A local average in the attractive lattice gas on the hyperoctagon lattice with two types of bond

The infinite hyperoctagon lattice has sites A, B, C and D in each cell (x,y,z). With a bare letter meaning cell 0, the bonds of type 1 are the translates of A–C(1,0,0), A–D(0,0,−1), B–C and B–D; those of type 2 are the translates of A–B and C–D(0,1,0). Each site holds n = 0 or 1 particles. The Boltzmann weight has a factor 2^(nᵢnⱼ) for each bond of type 1, (5/3)^(nᵢnⱼ) for each bond of type 2 and (1/2)^nᵢ for each site. Bound ⟨nᵢ⟩ on site B, averaged over the lattice's symmetries, in any periodic Gibbs state.

Bounds are rounded outwards (lower ones down, upper ones up), and the gaps between them come from the printed numbers.

Averaging over lattice symmetries keeps a state Gibbs. In a Gibbs state any finite set of free sites has Boltzmann probabilities given its boundary (the Dobrushin–Lanford–Ruelle equations), but the boundary's distribution is unknown. So any quantity's average lies between its least and greatest conditional mean, and terms that average to zero by symmetry may be added to it first. The tables give these conditional means, with one boundary state for each distinct row of means, and in each ⟨X⟩ is the wanted average.

Let site 0 = A be free, with the boundary 1 = C(1,0,0), 2 = D(0,0,−1), 3 = B. Take X = n₀, Y = (n₁ + n₂ + n₃)/3 and V = (n₁ + n₂)/2. By symmetry ⟨X⟩ = ⟨Y⟩ and ⟨X⟩ = ⟨V⟩.
boundary | odds 0:1 | X | Y | V | X + (6/11)(X − Y) + (5/22)(X − V) | X + (9/13)(X − Y) + (2/13)(X − V)
000 | 2:1 | 1/3 | 0 | 0 | 13/22 | 8/13
001 | 6:5 | 5/11 | 1/3 | 0 | 0.624 | 0.608
010 | 1:1 | 1/2 | 1/3 | 1/2 | 13/22 | 8/13
011 | 3:5 | 5/8 | 2/3 | 1/2 | 0.631 | 8/13
110 | 1:2 | 2/3 | 2/3 | 1 | 13/22 | 8/13
111 | 3:10 | 10/13 | 1 | 1 | 13/22 | 0.574
X + (6/11)(X − Y) + (5/22)(X − V) is least at 000, 010 and two other rows, so ⟨X⟩ ≥ 13/22. X + (9/13)(X − Y) + (2/13)(X − V) is greatest at 000, 010 and two other rows, so ⟨X⟩ ≤ 8/13.

Let sites 0 = A and 1 = C(1,0,0) be free, with the boundary 2 = D(0,0,−1), 3 = B, 4 = B(1,0,0), 5 = D(1,1,0). Take X = (n₀ + n₁)/2, Y = (n₂ + n₃ + n₄ + n₅)/4 and V = (n₃ + n₅)/2. By symmetry ⟨X⟩ = ⟨Y⟩ and ⟨X⟩ = ⟨V⟩.
boundary | odds 00:01:10:11 | X | Y | V | X + (35/64)(X − Y) − (4/75)(X − V) | X + (16/29)(X − Y) − (9/118)(X − V)
0000 | 2:1:1:1 | 2/5 | 0 | 0 | 0.5974 | 0.590
0001 | 6:5:3:5 | 9/19 | 1/4 | 1/2 | 0.5974 | 0.599
0010 | 2:2:1:2 | 1/2 | 1/4 | 0 | 0.610 | 0.600
0011 | 6:10:3:10 | 33/58 | 1/2 | 1/2 | 0.603 | 0.602
0101 | 18:15:15:25 | 40/73 | 1/2 | 1 | 0.598 | 0.609
0110 | 6:6:5:10 | 31/54 | 1/2 | 1/2 | 0.611 | 0.609
0111 | 18:30:15:50 | 145/226 | 3/4 | 1 | 0.601 | 0.609
1010 | 1:1:1:2 | 3/5 | 1/2 | 0 | 0.623 | 0.60941
1011 | 3:5:3:10 | 2/3 | 3/4 | 1/2 | 0.612 | 0.608
1111 | 9:15:15:50 | 65/89 | 1 | 1 | 0.5972 | 0.602
X + (35/64)(X − Y) − (4/75)(X − V) is least at 1111, so ⟨X⟩ ≥ 0.5972. X + (16/29)(X − Y) − (9/118)(X − V) is greatest at 1010, so ⟨X⟩ ≤ 0.6095.

Let sites 0 = A, 1 = B(1,0,0) and 2 = C(1,0,0) be free, with the boundary 3 = D(0,0,−1), 4 = B, 5 = D(1,0,0), 6 = A(1,0,0), 7 = D(1,1,0). Take X = (n₀ + n₁)/2, Y = (n₂ + n₃ + n₄ + n₅ + n₆ + n₇)/6, V = (n₃ + n₅)/2 and W = n₇. By symmetry ⟨X⟩ = ⟨Y⟩ and ⟨V⟩ = ⟨W⟩.
boundary | X | Y | V | W | X + (23/41)(X − Y) − (5/69)(V − W) | X + (31/58)(X − Y) − (2/29)(V − W)
00000 | 7/17 | 4/51 | 0 | 0 | 0.599 | 0.590
00001 | 29/67 | 107/402 | 0 | 1 | 0.599 | 0.591
00010 | 31/65 | 97/390 | 0 | 0 | 0.605 | 0.599
00011 | 129/259 | 113/259 | 0 | 1 | 0.605 | 0.600
00100 | 1/2 | 1/4 | 1/2 | 0 | 0.604 | 0.599
00101 | 25/48 | 7/16 | 1/2 | 1 | 0.604 | 0.600
00110 | 14/25 | 21/50 | 1/2 | 0 | 0.602 | 0.600
00111 | 117/202 | 184/303 | 1/2 | 1 | 0.600 | 0.599
01010 | 45/83 | 313/747 | 0 | 0 | 0.611 | 0.608
01011 | 0.5633 | 0.6063 | 0 | 1 | 0.612 | 0.6093
01100 | 13/23 | 29/69 | 1/2 | 0 | 0.610 | 0.608
01101 | 109/186 | 113/186 | 1/2 | 1 | 0.610 | 0.609
01110 | 5/8 | 85/144 | 1/2 | 0 | 0.608 | 0.609
01111 | 505/784 | 457/588 | 1/2 | 1 | 0.606 | 0.607
10100 | 10/17 | 43/102 | 1 | 0 | 0.609 | 0.608
10101 | 14/23 | 14/23 | 1 | 1 | 0.609 | 0.609
10110 | 46/71 | 42/71 | 1 | 0 | 0.607 | 0.609
10111 | 2/3 | 151/194 | 1 | 1 | 0.604 | 0.607
11110 | 70/99 | 0.762 | 1 | 0 | 0.604 | 0.609
11111 | 0.72417 | 0.94793 | 1 | 1 | 0.5986 | 0.605
X + (23/41)(X − Y) − (5/69)(V − W) is least at 11111, so ⟨X⟩ ≥ 0.5986. X + (31/58)(X − Y) − (2/29)(V − W) is greatest at 01011, so ⟨X⟩ ≤ 0.6093.

Using every such identity gives a linear program for the boundary states' probabilities. Each row below adds one set of free sites, which replaces any that it contains. Gaps are relative to |⟨nᵢ⟩|, which is 0.605 at the last row's midpoint.
region added | unknowns | ⟨nᵢ⟩ ≥ | ⟨nᵢ⟩ ≤ | gap | time
each single site | 6 | 0.590 | 0.616 | 4.3% | <0.01 s
A, B | 7 | 0.595 | 0.611 | 2.6% | <0.01 s
A, C(1,0,0) | 17 | 0.6023 | 0.6071 | 0.79% | 0.01 s
A, B(1,0,0), C(1,0,0) | 27 | 0.6033 | 0.6062 | 0.48% | 0.01 s
A, B, C | 52 | 0.6043 | 0.6057 | 0.23% | 0.04 s
A, B, C, C(1,0,0) | 56 | 0.6045 | 0.6056 | 0.18% | 0.03 s
A, B, A(1,0,0), B(1,0,0), C(1,0,0) | 108 | 0.60470 | 0.60546 | 0.13% | 0.06 s
D(0,0,−1), A, B, C, D, C(1,0,0) | 148 | 0.60489 | 0.60531 | 0.069% | 0.1 s
A, B(1,0,0), C(1,0,0), D(1,0,0), A(1,0,1), B(2,0,1), C(2,0,1) | 420 | 0.60502 | 0.60523 | 0.035% | 2 s
D(0,0,−1), B(0,−1,0), C(0,−1,0), A, B, C, D, A(0,0,1) | 948 | 0.605105 | 0.605178 | 0.012% | 9 s

In row 7, the range is [0.4875, 0.6784] from one region and its own symmetries alone, [0.6030, 0.6064] with identities between single sites and [0.6047, 0.6055] with those between pairs. The largest shifts, in total variation, that each neighbour alone can cause in a site's distribution sum to as much as 2×15/88 + 1/8 ≈ 0.466, so Dobrushin's criterion proves the Gibbs state unique. With the weight 2^(nᵢnⱼ) changed to w^(nᵢnⱼ), row 7 gives [0.4318, 0.4320] at w = 5/4, [0.4885, 0.4886] at w = 3/2, [0.7868, 0.7896] at w = 3 and [0.9280, 0.9293] at w = 5.